# A lower bound for every wave function made of electron pairs in fixed orbitals: two C–H σ bonds of the cation CC#[NH+]

The cation C₂H₄N⁺ (SMILES CC#[NH+], with its heavy atoms numbered from the left). Bond lengths in Å: C1–H5, C1–H6 1.10. We keep 4 electrons in 4 delocalized RHF/cc-pVDZ orbitals, named by their main parts, and freeze the other 18. Filled in the mean field: 1 = σ(C1–H5) + σ(C1–H6), 2 = σ(C1–H5) − σ(C1–H6). Empty: 3 = σ*(C1–H5) + σ*(C1–H6), 4 = σ*(C1–H5) − σ*(C1–H6). Only h_pp and the Coulomb and exchange integrals are kept, as no others matter below.

H = Σ h_pq E_pq + ½ Σ (pq|rs) (E_pq E_rs − δ_qr E_ps), where E_pq = a†_p↑ a_q↑ + a†_p↓ a_q↓. It is defined by these rounded integrals, in millihartree, with h_pq = h_qp and (pq|rs) = (qp|rs) = (rs|pq). Any others are zero.
h11 = −2540, h22 = −2277, h33 = −1558, h44 = −1517
(11|11) = 610, (11|22) = 530, (11|33) = 553, (11|44) = 513, (22|22) = 525, (22|33) = 495, (22|44) = 512, (33|33) = 541, (33|44) = 500, (44|44) = 534
(12|12) = 132, (13|13) = 110, (14|14) = 53, (23|23) = 62, (24|24) = 111, (34|34) = 111

Proved bounds are rounded outwards, the gaps between them come from the printed numbers, and a number after “at most” is rounded up. Means, estimates and other approximate numbers below are rounded one at a time, so a list of them can miss its exact total in the last digit, and one that shows as zero may just be small.

Let E be the lowest energy of 4 electrons among states in which each of these orbitals is either empty or doubly occupied (seniority zero). They include perfect pairing, the antisymmetrized geminal power and pair coupled cluster in these orbitals, so a lower bound on E limits the expectation value of H in any of those wave functions.

## Pairs as hard-core bosons

Let b_p = a_p↓ a_p↑ and N_p = b_p†b_p, which is 0 or 1. The b of different orbitals commute, and b_p b_p† = 1 − N_p. On these states
H = Σ_p (2 h_pp + (pp|pp)) N_p + Σ_{p<q} (4 (pp|qq) − 2 K_pq) N_p N_q + Σ_{p<q} K_pq (b_p†b_q + b_q†b_p),
with K_pq = (pq|pq). Count departures from the mean-field state Φ by x_i = 1 − N_i for its filled orbitals and x_a = N_a for its empty ones. Then the first two sums are
D = −6643 + 2614 x1 + 2173 x2 + 1273 x3 + 1272 x4 + 1856 x1x2 − 1992 x1x3 − 1946 x1x4 − 1856 x2x3 − 1826 x2x4 + 1778 x3x4

## A trial state

Moving a pair from i to a raises D by some Δ. If that were the only excitation, it would have the amplitude −t, with t = K/(Δ/2 + √(Δ²/4 + K²)), and would lower the energy by K t. These are the main ones.

| i → a | K | Δ | t | K t |
| --- | --- | --- | --- | --- |
| 1 → 3 | 110 | 1895 | 0.058 | 6.4 |
| 1 → 4 | 53 | 1940 | 0.027 | 1.4 |
| 2 → 3 | 62 | 1590 | 0.039 | 2.4 |
| 2 → 4 | 111 | 1619 | 0.0682 | 7.6 |

Tuning the amplitudes numerically for the lowest energy gives
ψ = exp(−0.05 b3†b1 − 0.02 b4†b1 − 0.03 b3†b2 − 0.06 b4†b2) Φ.
Summing exactly over its 6 configurations gives ⟨x⟩ ≈ (0.003, 0.004, 0.003, 0.004). D has the mean −6630.2 and the hops −28.7, both rounded up, so E ≤ −6658.9.

## A nearly linear bound on D

The squares will need a positive multiple of each x, so first get rid of most of D's products. They are large, but they are nearly those of the square of the total charge. With y_i = −x_i and y_a = x_a, the sum Σ y is zero, so we may subtract (Σ λ_p y_p)(Σ y). That takes λ_p + λ_q from the coefficient of each y_p y_q, and λ_p from that of x_p, as x² = x. If every y_p y_q had the same coefficient, taking each λ to be half of it would remove them all. In general we tune the λ numerically for the best final bound, together with the bounds on the products that remain. That tuning allows the square of any combination of the b, or of the b†, and not only the simpler squares in the next section. Tuning the λ, with general squares and nothing rounded, reaches a lower bound of about −6659.7 (computed, not proved). With
λ = (1076, 948, 908, 870),
D = −6643 + 1538 x1 + 1225 x2 + 365 x3 + 402 x4 − 168 x1x2 − 8 x1x3 − 8 x2x4
Drop the positive products. Bound each negative one by its own x, using x_p (1 − x_q) ≥ 0:
−168 x1x2 ≥ −168 x1, −8 x1x3 ≥ −8 x1, −8 x2x4 ≥ −8 x4
That leaves
D ≥ −6643 + 1362 x1 + 1225 x2 + 365 x3 + 394 x4

## Squares that vanish to first order

To first order in its amplitudes, a state like ψ is annihilated by B_i = b_i† + Σ_a t_ia b_a† and by B_a = b_a + Σ_i t_ia b_i. Subtract Σ z_p B_p†B_p from H. That removes the hop between i and a exactly if t_ia = K_ia/(z_i + z_a). The squares of the B also contain z_p x_p + r_p (1 − x_p), where r_p = Σ_q z_q t_pq², which we round up, and the r are what lowers the bound. A hop c between two filled or two empty orbitals becomes a square when |c| (x_p + x_q) is added, so that is taken from the x too. The z should be as large as all this allows. Subtracting μ Σ y trades the filled orbitals' coefficients against the empty ones'. The numerically tuned value μ = −419 leaves room for
z = (819, 683, 683, 711)
B1 = b1† + (110/1502) b3† + (53/1530) b4†
B2 = b2† + (62/1366) b3† + (111/1394) b4†
B3 = b3 + (110/1502) b1 + (62/1366) b2
B4 = b4 + (53/1530) b1 + (111/1394) b2

The squares' cross terms also change the hops between two filled or two empty orbitals, to c = K_pq − Σ_s z_s t_ps t_qs. The table below adds up their unrounded sizes for each orbital, and rounds up. The c are about
127.8 for 1–2, 106.5 for 3–4

| orbital | coefficient of x, with μ | z | r | sizes of its leftover hops | what is left |
| --- | --- | --- | --- | --- | --- |
| 1 | 943 | 819 | 4.52 | 127.8 | 0.72 |
| 2 | 806 | 683 | 5.92 | 127.8 | 1.12 |
| 3 | 784 | 683 | 5.8 | 106.5 | 0.3 |
| 4 | 813 | 711 | 5.32 | 106.5 | 0.82 |

No leftover is negative. Hence E ≥ −6643 − 4.52 − 5.92 − 5.8 − 5.32 = −6664.56.

The lower bound is at most 5.7 below the upper bound. Evaluating each nonnegative part in ψ shows where that slack lies.

| part | slack |
| --- | --- |
| the squares for the filled orbitals | 1.1 |
| the squares for the empty orbitals | 1.0 |
| the squares for the leftover hops | 3.0 |
| the products that were dropped or bounded | 0.5 |
| the leftover terms in x, and rounding | 0.0 |
| rounding of the total and of the rows above | 0.1 |

## Putting the other hops to work

A hop K between two filled or two empty orbitals was paid for by the plain square of b_p + b_q or its adjoint, which doesn't vanish on ψ. Use the square of B_p + B_q instead. It pays for part of the main hops as well, and should win back up to about K Σ_s (t_ps + t_qs)².

| hop | K | estimated gain |
| --- | --- | --- |
| 1–2 | 132 | 3.6 |
| 3–4 | 111 | 3.0 |

Do this for 1–2 and 3–4. So subtract Σ Z_pq B_p†B_q, where the matrix Z has z on its diagonal and these K off it, and is positive definite. The amplitudes must now solve Σ_j Z_ij t_ja + Σ_b t_ib Z_ba = K_ia, and r_p = Σ t_pq Z_qs t_sp. With μ = −430, take
z = (932, 796, 795, 824)
B1 = b1† + 0.0601 b3† + 0.0215 b4†
B2 = b2† + 0.0295 b3† + 0.0647 b4†
B3 = b3 + 0.0601 b1 + 0.0295 b2
B4 = b4 + 0.0215 b1 + 0.0647 b2

The squares' cross terms also change the hops between two filled or two empty orbitals, to c = K_pq − Z_pq − Σ t_ps Z_su t_uq. The table below adds up their unrounded sizes for each orbital, and rounds up. The c are about
−3.1 for 1–2, −3.3 for 3–4

| orbital | coefficient of x, with μ | z | r | sizes of its leftover hops | what is left |
| --- | --- | --- | --- | --- | --- |
| 1 | 932 | 932 | 3.54 | 3.1 | 0.44 |
| 2 | 795 | 796 | 4.57 | 3.1 | 0.47 |
| 3 | 795 | 795 | 4.53 | 3.4 | 1.13 |
| 4 | 824 | 824 | 4.14 | 3.4 | 0.74 |

No leftover is negative. Rounding the amplitudes leaves hops between filled and empty orbitals whose sizes add up to at most 0.24. Hence E ≥ −6643 − 3.54 − 4.57 − 4.53 − 4.14 − 0.24 = −6660.02.

The lower bound is at most 1.2 below the upper bound. Evaluating each nonnegative part in ψ shows where that slack lies.

| part | slack |
| --- | --- |
| the squares for the filled orbitals | 0.1 |
| the squares for the empty orbitals | 0.1 |
| the squares for the leftover hops | 0.0 |
| the products that were dropped or bounded | 0.5 |
| the leftover terms in x, and rounding | 0.3 |
| rounding of the total and of the rows above | 0.2 |

## Testing a natural-orbital functional

Piris's functional PNOF7 prescribes the means of x_p x_q and b_p†b_q directly, without a wave function. Pair the orbitals as 1–3 and 2–4, and let φ_p = √(⟨x_p⟩(1 − ⟨x_p⟩)). The two orbitals of a pair are excited together, with ⟨b_i†b_a⟩ = −φ_i. Orbitals of different pairs are excited independently, and yet have ⟨b_p†b_q⟩ = −φ_p φ_q. With ⟨x⟩ = 0.005 and 0.007 for the pairs, which is near its minimum, and 0 for any other orbital, its energy is about −6660.4. That is below the bound, so no paired state has these means, and some part of the proof must be negative for them.

| part | value for PNOF7 |
| --- | --- |
| the squares for the filled orbitals | −1.0 |
| the squares for the empty orbitals | −0.7 |
| the squares for the leftover hops | 0.2 |
| the products that were dropped or bounded | 0.8 |
| the leftover terms in x, and rounding | 0.3 |

## Result

So, rounding outwards, −6660.1 ≤ E ≤ −6658.9 is proved for this Hamiltonian. The window is 1.2 millihartree wide, against the 15.9 by which the upper bound lies below the mean-field determinant. Diagonalizing in floating point gives E ≈ −6659.1, which isn't part of the proof.

# The same method for 8 electrons in 8 orbitals of para-benzyne

para-benzyne (C₆H₄, SMILES [c]1cc[c]cc1, with its heavy atoms numbered from the left). It lies in the yz plane. Bond lengths in Å: C2–C3, C5–C6 1.45; C3–C4, C4–C5, C1–C6 1.34. We keep 8 electrons in 8 localized RHF/6-31G* orbitals, and freeze the other 32. Filled in the mean field: 1 = σ(C1–C6), 2 = πx(C3–C4–C5), 3 = πx(C1–C6–C5), 4 = sp(C1) − sp(C4). Empty: 5 = pz(C1) − pz(C4), 6 = πx*(C2–C3–C4), 7 = πx*(C4–C5–C6), 8 = σ*(C1–C6). Only h_pp and the Coulomb and exchange integrals are kept, as no others matter below.

H = Σ h_pq E_pq + ½ Σ (pq|rs) (E_pq E_rs − δ_qr E_ps), where E_pq = a†_p↑ a_q↑ + a†_p↓ a_q↓. It is defined by these rounded integrals, in units of 10 millihartree, with h_pq = h_qp and (pq|rs) = (qp|rs) = (rs|pq). Any others are zero.
h11 = −358, h22 = −235, h33 = −266, h44 = −241, h55 = −235, h66 = −185, h77 = −214, h88 = −228
(11|11) = 76, (11|22) = 23, (11|33) = 44, (11|44) = 34, (11|55) = 35, (11|66) = 23, (11|77) = 31, (11|88) = 69, (22|22) = 40, (22|33) = 26, (22|44) = 30, (22|55) = 31, (22|66) = 36, (22|77) = 36, (22|88) = 23, (33|33) = 39, (33|44) = 27, (33|55) = 29, (33|66) = 24, (33|77) = 34, (33|88) = 44, (44|44) = 36, (44|55) = 37, (44|66) = 28, (44|77) = 28, (44|88) = 34, (55|55) = 38, (55|66) = 30, (55|77) = 30, (55|88) = 35, (66|66) = 43, (66|77) = 28, (66|88) = 24, (77|77) = 43, (77|88) = 31, (88|88) = 68
(13|13) = 4, (14|14) = 3, (15|15) = 2, (17|17) = 1, (18|18) = 14, (23|23) = 3, (24|24) = 1, (25|25) = 1, (26|26) = 7, (27|27) = 7, (34|34) = 1, (36|36) = 3, (37|37) = 6, (38|38) = 2, (45|45) = 17, (46|46) = 1, (47|47) = 1, (48|48) = 2, (56|56) = 1, (57|57) = 1, (58|58) = 2, (67|67) = 4, (78|78) = 1

Let E be the lowest energy of 8 electrons among states in which each of these orbitals is either empty or doubly occupied (seniority zero).

## Pairs as hard-core bosons

On these states
H = Σ_p (2 h_pp + (pp|pp)) N_p + Σ_{p<q} (4 (pp|qq) − 2 K_pq) N_p N_q + Σ_{p<q} K_pq (b_p†b_q + b_q†b_p),
with K_pq = (pq|pq). Count departures from the mean-field state Φ by x_i = 1 − N_i for its filled orbitals and x_a = N_a for its empty ones. Then the first two sums are
D = −1297 + 250 x1 + 122 x2 + 121 x3 + 92 x4 + 56 x5 + 95 x6 + 101 x7 + 256 x8 + 92 x1x2 + 168 x1x3 + 130 x1x4 − 136 x1x5 − 92 x1x6 − 122 x1x7 − 248 x1x8 + 98 x2x3 + 118 x2x4 − 122 x2x5 − 130 x2x6 − 130 x2x7 − 92 x2x8 + 106 x3x4 − 116 x3x5 − 90 x3x6 − 124 x3x7 − 172 x3x8 − 114 x4x5 − 110 x4x6 − 110 x4x7 − 132 x4x8 + 118 x5x6 + 118 x5x7 + 136 x5x8 + 104 x6x7 + 96 x6x8 + 122 x7x8

## A trial state

Of the 13 excitations with a nonzero K, we keep only the ten with the largest t.

| i → a | K | Δ | t | K t |
| --- | --- | --- | --- | --- |
| 1 → 5 | 2 | 170 | 0.012 | 0.02 |
| 1 → 8 | 14 | 258 | 0.054 | 0.76 |
| 2 → 5 | 1 | 56 | 0.018 | 0.02 |
| 2 → 6 | 7 | 87 | 0.080 | 0.56 |
| 2 → 7 | 7 | 93 | 0.0748 | 0.52 |
| 3 → 6 | 3 | 126 | 0.024 | 0.07 |
| 3 → 7 | 6 | 98 | 0.061 | 0.37 |
| 4 → 5 | 17 | 34 | 0.414 | 7.04 |
| 4 → 6 | 1 | 77 | 0.013 | 0.01 |
| 4 → 7 | 1 | 83 | 0.012 | 0.01 |

Tuning the amplitudes numerically for the lowest energy gives
ψ = exp(−0.05 b8†b1 − 0.01 b5†b2 − 0.08 b6†b2 − 0.07 b7†b2 − 0.02 b6†b3 − 0.06 b7†b3 − 0.41 b5†b4 − 0.01 b6†b4 − 0.01 b7†b4) Φ.
Summing exactly over its 38 configurations gives ⟨x⟩ ≈ (0.002, 0.011, 0.004, 0.144, 0.144, 0.007, 0.008, 0.002). D has the mean −1290.04 and the hops −16.17, both rounded up, so E ≤ −1306.21.

## A nearly linear bound on D

With y_i = −x_i and y_a = x_a, the sum Σ y is zero, so we may subtract (Σ λ_p y_p)(Σ y). Tuning the λ, with general squares and nothing rounded, reaches a lower bound of about −1307.27 (computed, not proved). With
λ = (75, 61, 55, 53, 61, 47, 57, 75),
D = −1297 + 175 x1 + 61 x2 + 66 x3 + 39 x4 − 5 x5 + 48 x6 + 44 x7 + 181 x8 − 44 x1x2 + 38 x1x3 + 2 x1x4 + 30 x1x6 + 10 x1x7 − 98 x1x8 − 18 x2x3 + 4 x2x4 − 22 x2x6 − 12 x2x7 + 44 x2x8 − 2 x3x4 + 12 x3x6 − 12 x3x7 − 42 x3x8 − 10 x4x6 − 4 x4x8 + 10 x5x6 − 26 x6x8 − 10 x7x8
Keep each positive product k_ia x_i x_a whose filled and empty orbitals are joined by a hop, and drop the other positive products. Bound each negative one by its own x, using x_p (1 − x_q) ≥ 0:
−44 x1x2 ≥ −44 x1, −98 x1x8 ≥ −76 x1 − 22 x8, −18 x2x3 ≥ −18 x3, −22 x2x6 ≥ −22 x6, −12 x2x7 ≥ −12 x7, −2 x3x4 ≥ −2 x3, −12 x3x7 ≥ −12 x3, −42 x3x8 ≥ −42 x8, −10 x4x6 ≥ −10 x6, −4 x4x8 ≥ −4 x8, −26 x6x8 ≥ −5 x6 − 21 x8, −10 x7x8 ≥ −10 x8
That leaves
D ≥ −1297 + 55 x1 + 61 x2 + 34 x3 + 39 x4 − 5 x5 + 11 x6 + 32 x7 + 82 x8 + 10 x1x7 + 12 x3x6

## Squares that vanish to first order

Subtract Σ z_p B_p†B_p from H. Subtract the square of b_i†b_a + t_ia too, with the weight k_ia, which uses up a kept product and costs k_ia t_ia². That removes the hop between i and a exactly if t_ia = K_ia/(z_i + z_a + k_ia). The numerically tuned value μ = −15 leaves room for
z = (34.7, 43.1, 12.4, 22.6, 12.3, 22.2, 42.2, 94.7)
B1 = b1† + (2/47) b5† + (1/86.9) b7† + (14/129.4) b8†
B2 = b2† + (1/55.4) b5† + (7/65.3) b6† + (7/85.3) b7†
B3 = b3† + (3/46.6) b6† + (6/54.6) b7† + (2/107.1) b8†
B4 = b4† + (17/34.9) b5† + (1/44.8) b6† + (1/64.8) b7† + (2/117.3) b8†
B5 = b5 + (2/47) b1 + (1/55.4) b2 + (17/34.9) b4
B6 = b6 + (7/65.3) b2 + (3/46.6) b3 + (1/44.8) b4
B7 = b7 + (1/86.9) b1 + (7/85.3) b2 + (6/54.6) b3 + (1/64.8) b4
B8 = b8 + (14/129.4) b1 + (2/107.1) b3 + (2/117.3) b4

The squares' cross terms also change the hops between two filled or two empty orbitals, to c = K_pq − Σ_s z_s t_ps t_qs. The table below adds up their unrounded sizes for each orbital, and rounds up. The c are about
−0.05 for 1–2, 3.76 for 1–3, 2.56 for 1–4, 2.47 for 2–3, 0.79 for 2–4, 0.87 for 3–4, 0.67 for 5–6, 0.75 for 5–7, 1.65 for 5–8, 3.53 for 6–7, −0.02 for 6–8, 0.93 for 7–8

| orbital | coefficient of x, with μ | z | r | sizes of its leftover hops | what is left |
| --- | --- | --- | --- | --- | --- |
| 1 | 40 | 34.7 | 1.137 | 6.37 | 0.067 |
| 2 | 46 | 43.1 | 0.544 | 3.31 | 0.134 |
| 3 | 19 | 12.4 | 0.635 | 7.09 | 0.145 |
| 4 | 24 | 22.6 | 2.968 | 4.22 | 0.148 |
| 5 | 10 | 12.3 | 5.44 | 3.08 | 0.06 |
| 6 | 26 | 22.2 | 0.558 | 4.22 | 0.138 |
| 7 | 47 | 42.2 | 0.45 | 5.21 | 0.04 |
| 8 | 97 | 94.7 | 0.418 | 2.61 | 0.108 |

No leftover is negative. The terms k t² add up to at most 0.052. Hence E ≥ −1297 − 1.137 − 0.544 − 0.635 − 2.968 − 5.44 − 0.558 − 0.45 − 0.418 − 0.052 = −1309.202.

The lower bound is at most 3.00 below the upper bound.

| part | slack |
| --- | --- |
| the squares for the filled orbitals | 0.42 |
| the squares for the empty orbitals | 0.65 |
| the squares for the leftover hops | 1.31 |
| the squares of the b_i†b_a + t | 0.03 |
| the products that were dropped or bounded | 0.55 |
| the leftover terms in x, and rounding | 0.04 |

## Putting the other hops to work

A hop K between two filled or two empty orbitals was paid for by the plain square of b_p + b_q or its adjoint, which doesn't vanish on ψ. Use the square of B_p + B_q instead.

| hop | K | estimated gain |
| --- | --- | --- |
| 1–3 | 4 | 0.15 |
| 1–4 | 3 | 0.89 |
| 2–3 | 3 | 0.20 |
| 2–4 | 1 | 0.28 |
| 3–4 | 1 | 0.26 |
| 5–6 | 1 | 0.28 |
| 5–7 | 1 | 0.28 |
| 5–8 | 2 | 0.56 |
| 6–7 | 4 | 0.27 |
| 7–8 | 1 | 0.04 |

Do this for 1–3, 1–4, 2–3, 2–4, 3–4, 5–6, 5–7, 5–8 and 6–7, and skip any hop whose estimate is under 5% of the largest. So subtract Σ Z_pq B_p†B_q, where the matrix Z has z on its diagonal and these K off it, and is positive definite. The amplitudes must now solve Σ_j Z_ij t_ja + Σ_b t_ib Z_ba + k_ia t_ia = K_ia, and r_p = Σ t_pq Z_qs t_sp. With μ = −18, take
z = (37.5, 42.8, 15.7, 23.5, 16.6, 28.8, 48.9, 99.2)
B1 = b1† + 0.0112 b5† − 0.0035 b6† + 0.0066 b7† + 0.1017 b8†
B2 = b2† + 0.008 b5† + 0.0919 b6† + 0.0693 b7† − 0.0005 b8†
B3 = b3† − 0.0201 b5† + 0.0425 b6† + 0.0868 b7† + 0.0142 b8†
B4 = b4† + 0.4227 b5† + 0.0083 b6† + 0.0051 b7† + 0.0068 b8†
B5 = b5 + 0.0112 b1 + 0.008 b2 − 0.0201 b3 + 0.4227 b4
B6 = b6 − 0.0035 b1 + 0.0919 b2 + 0.0425 b3 + 0.0083 b4
B7 = b7 + 0.0066 b1 + 0.0693 b2 + 0.0868 b3 + 0.0051 b4
B8 = b8 + 0.1017 b1 − 0.0005 b2 + 0.0142 b3 + 0.0068 b4

The squares' cross terms also change the hops between two filled or two empty orbitals, to c = K_pq − Z_pq − Σ t_ps Z_su t_uq. The table below adds up their unrounded sizes for each orbital, and rounds up. The c are about
−0.01 for 1–2, −0.16 for 1–3, −0.24 for 1–4, −0.44 for 2–3, −0.17 for 2–4, 0.03 for 3–4, −0.15 for 5–6, −0.13 for 5–7, −0.23 for 5–8, −0.37 for 6–7, −0.02 for 6–8, 0.91 for 7–8

| orbital | coefficient of x, with μ | z | r | sizes of its leftover hops | what is left |
| --- | --- | --- | --- | --- | --- |
| 1 | 37 | 37.5 | 1.036 | 0.42 | 0.116 |
| 2 | 43 | 42.8 | 0.533 | 0.63 | 0.103 |
| 3 | 16 | 15.7 | 0.471 | 0.64 | 0.131 |
| 4 | 21 | 23.5 | 2.998 | 0.44 | 0.058 |
| 5 | 13 | 16.6 | 4.229 | 0.51 | 0.119 |
| 6 | 29 | 28.8 | 0.417 | 0.54 | 0.077 |
| 7 | 50 | 48.9 | 0.369 | 1.41 | 0.059 |
| 8 | 100 | 99.2 | 0.408 | 1.17 | 0.038 |

No leftover is negative. Rounding the amplitudes leaves hops between filled and empty orbitals whose sizes add up to at most 0.033. The terms k t² add up to at most 0.023. Hence E ≥ −1297 − 1.036 − 0.533 − 0.471 − 2.998 − 4.229 − 0.417 − 0.369 − 0.408 − 0.033 − 0.023 = −1307.517.

The lower bound is at most 1.31 below the upper bound.

| part | slack |
| --- | --- |
| the squares for the filled orbitals | 0.16 |
| the squares for the empty orbitals | 0.37 |
| the squares for the leftover hops | 0.15 |
| the squares of the b_i†b_a + t | 0.01 |
| the products that were dropped or bounded | 0.55 |
| the leftover terms in x, and rounding | 0.07 |

## Testing a natural-orbital functional

Piris's functional PNOF7 prescribes the means of x_p x_q and b_p†b_q directly, without a wave function. Pair the orbitals as 1–8, 2–6, 3–7 and 4–5, and let φ_p = √(⟨x_p⟩(1 − ⟨x_p⟩)). With ⟨x⟩ = 0.005, 0.013, 0.009 and 0.16 for the pairs, which is near its minimum, and 0 for any other orbital, its energy is about −1306.89. That is above the proved bound, so this test doesn't rule these means out.

## Result

So, rounding outwards, −1307.52 ≤ E ≤ −1306.21 is proved for this Hamiltonian. The window is 1.31 wide (about 13 millihartree), against the 9.21 by which the upper bound lies below the mean-field determinant. Diagonalizing in floating point gives E ≈ −1306.25, which isn't part of the proof.